Freezing one spin at a time: a lower bound for an 11-site piece of the triangular lattice in the attractive Hubbard model

The sites, with one orbital each, lie on a triangular grid:

 1   2   3
   4   5   6
     7   8   9  10
              11

The 19 nearest-neighbour bonds are 1–2–3, 4–5–6, 7–8–9–10–11, 1–4, 2–4, 2–5, 3–5, 3–6, 4–7, 5–7, 5–8, 6–8, 6–9 and 9–11. The Hamiltonian is H = −t Σ hᵢⱼ + U Σ nᵢ↑nᵢ↓, where hᵢⱼ = Σσ (c†ᵢσ cⱼσ + h.c.) hops along a bond. Here t = −1 and U = −4, so energies are in units of |t|.

We bound E₀, the lowest energy of this finite lattice model with eight electrons, from below using only 11×11 matrices.

Bounds are rounded outwards (lower ones down, upper ones up), unless marked “about”. Gaps and percentages come from the printed numbers.

The one-electron levels are −2.098, −2, −1.414, −1.218, −1 (twice), 0, 1, 1.414, 2.395 and 3.922, so eight free electrons close a shell below a gap of 0.218. Minimizing the one-body part and the interaction separately gives about −29.46. From above, the best determinant found gives −21.856 and a Lanczos vector of spin 0 over 108,900 determinants gives E₀ ≤ −23.195, a correlation energy of 1.339.

Every multiplet has a state with four electrons of each spin. Write H = H↑ + H↓, where H↑ has the up spins' one-body terms and half of the interaction. The down electrons don't move in H↑ (a Falicov–Kimball model), so its minimum is found by freezing them on four sites, lowering those by 2, and filling the lowest four levels. H↓ has the same minimum. There are 330 patterns, in 137 symmetry classes, and all were bounded in interval arithmetic in <0.01 s. These are the lowest eight and the highest two. A bond is cut if just one of its ends holds a frozen electron.

frozen on | equivalent patterns | bonds cut | moving electrons there | energy ≥
{3, 4, 5, 9} | 2 | 13 | 3.07 | −11.9528
{4, 5, 6, 9} | 2 | 12 | 3.07 | −11.9230
{2, 5, 6, 9} | 2 | 12 | 3.08 | −11.9034
{3, 5, 7, 9} | 1 | 12 | 3.02 | −11.8717
{2, 4, 5, 9} | 1 | 12 | 3.06 | −11.8707
{2, 5, 6, 8} | 2 | 10 | 3.03 | −11.8631
{2, 5, 6, 7} | 2 | 11 | 3.08 | −11.8580
{2, 4, 6, 9} | 2 | 12 | 3.07 | −11.8194
{1, 3, 4, 10} | 4 | 9 | 2.93 | −10.9383
{1, 2, 3, 10} | 4 | 7 | 2.91 | −10.9156

With {3, 4, 5, 9} frozen, the filled levels are −3.691, −3.141, −2.631 and −2.489, and the next is −1.213. No pattern cuts more than its 13 bonds. Before rounding, the filled levels add up to the table's first energy, so E₀ ≥ 2×(−11.9528) = −23.9056. That closes 89% of the distance from −29.46 to the upper bound and leaves 53% of the correlation energy.

Nothing yet makes the frozen and the moving electrons share one density, as the two spins do at Sᶻ = 0 in any multiplet. Adding Σ wᵢ(nᵢ↑ − nᵢ↓) to H↑ and subtracting it from H↓ leaves H unchanged, and keeps the halves mirror images. A moving electron now pays wᵢ and a frozen one −wᵢ. The table gives mean densities per spin and site for the pattern above, each rounded on its own, and tuned values of w, with w₁ = 0.

equivalent sites | frozen | moving | trial state | w
1 | 0 | 0.10 | 0.16 | 0
2, 4 | 1/2 | 0.51 | 0.47 | −0.45
3, 7 | 1/2 | 0.47 | 0.34 | −0.38
5 | 1 | 0.76 | 0.66 | −0.74
6, 8 | 0 | 0.15 | 0.44 | −0.47
9 | 1 | 0.78 | 0.55 | −0.63
10, 11 | 0 | 0.05 | 0.06 | 0.03

lowest patterns now | bonds cut | filled levels' sum ≥ | Σw over the pattern | energy ≥
{3, 4, 5, 9} | 13 | −13.9806 | −2.2 | −11.7806
{1, 3, 7, 9} | 12 | −13.1687 | −1.39 | −11.7787
{5, 9, 10, 11} | 8 | −13.0881 | −1.31 | −11.7781
{2, 4, 6, 8} | 12 | −13.6181 | −1.84 | −11.7781
{2, 5, 6, 8} | 10 | −13.9048 | −2.13 | −11.7748
{2, 5, 6, 7} | 11 | −13.8121 | −2.04 | −11.7721

So E₀ ≥ 2×(−11.7806) = −23.5612, and the gap shrinks by 48%, to 27% of the correlation energy. For other U and electron numbers N the same steps give:

U | N | a lowest pattern at w = 0 | bonds cut | E₀ ≥ | with tuned w | E₀ ≤ (determinant)
0.5 | 8 | {6, 8, 10, 11} | 8 | −13.105 | −12.693 | −12.595
2 | 8 | {1, 2, 10, 11} | 6 | −12.375 | −11.750 | −10.710
4 | 8 | {1, 9, 10, 11} | 4 | −11.980 | −11.130 | −9.114
8 | 8 | {1, 9, 10, 11} | 4 | −11.716 | −10.685 | −7.993
16 | 8 | {1, 9, 10, 11} | 4 | −11.530 | −10.369 | −7.730
−4 | 2 | {5} | 6 | −6.518 | −6.186 | −5.905
−4 | 4 | {5, 6} | 8 | −12.460 | −12.258 | −11.334
−4 | 6 | {2, 5, 9} | 12 | −18.359 | −18.039 | −16.677
−4 | 10 | {2, 4, 5, 6, 9} | 12 | −29.199 | −28.721 | −26.878
−4 | 12 | {2, 4, 5, 6, 9, 10} | 12 | −34.075 | −33.655 | −31.480
−4 | 14 | {1, 2, 5, 6, 7, 9, 10} | 13 | −38.208 | −38.032 | −35.742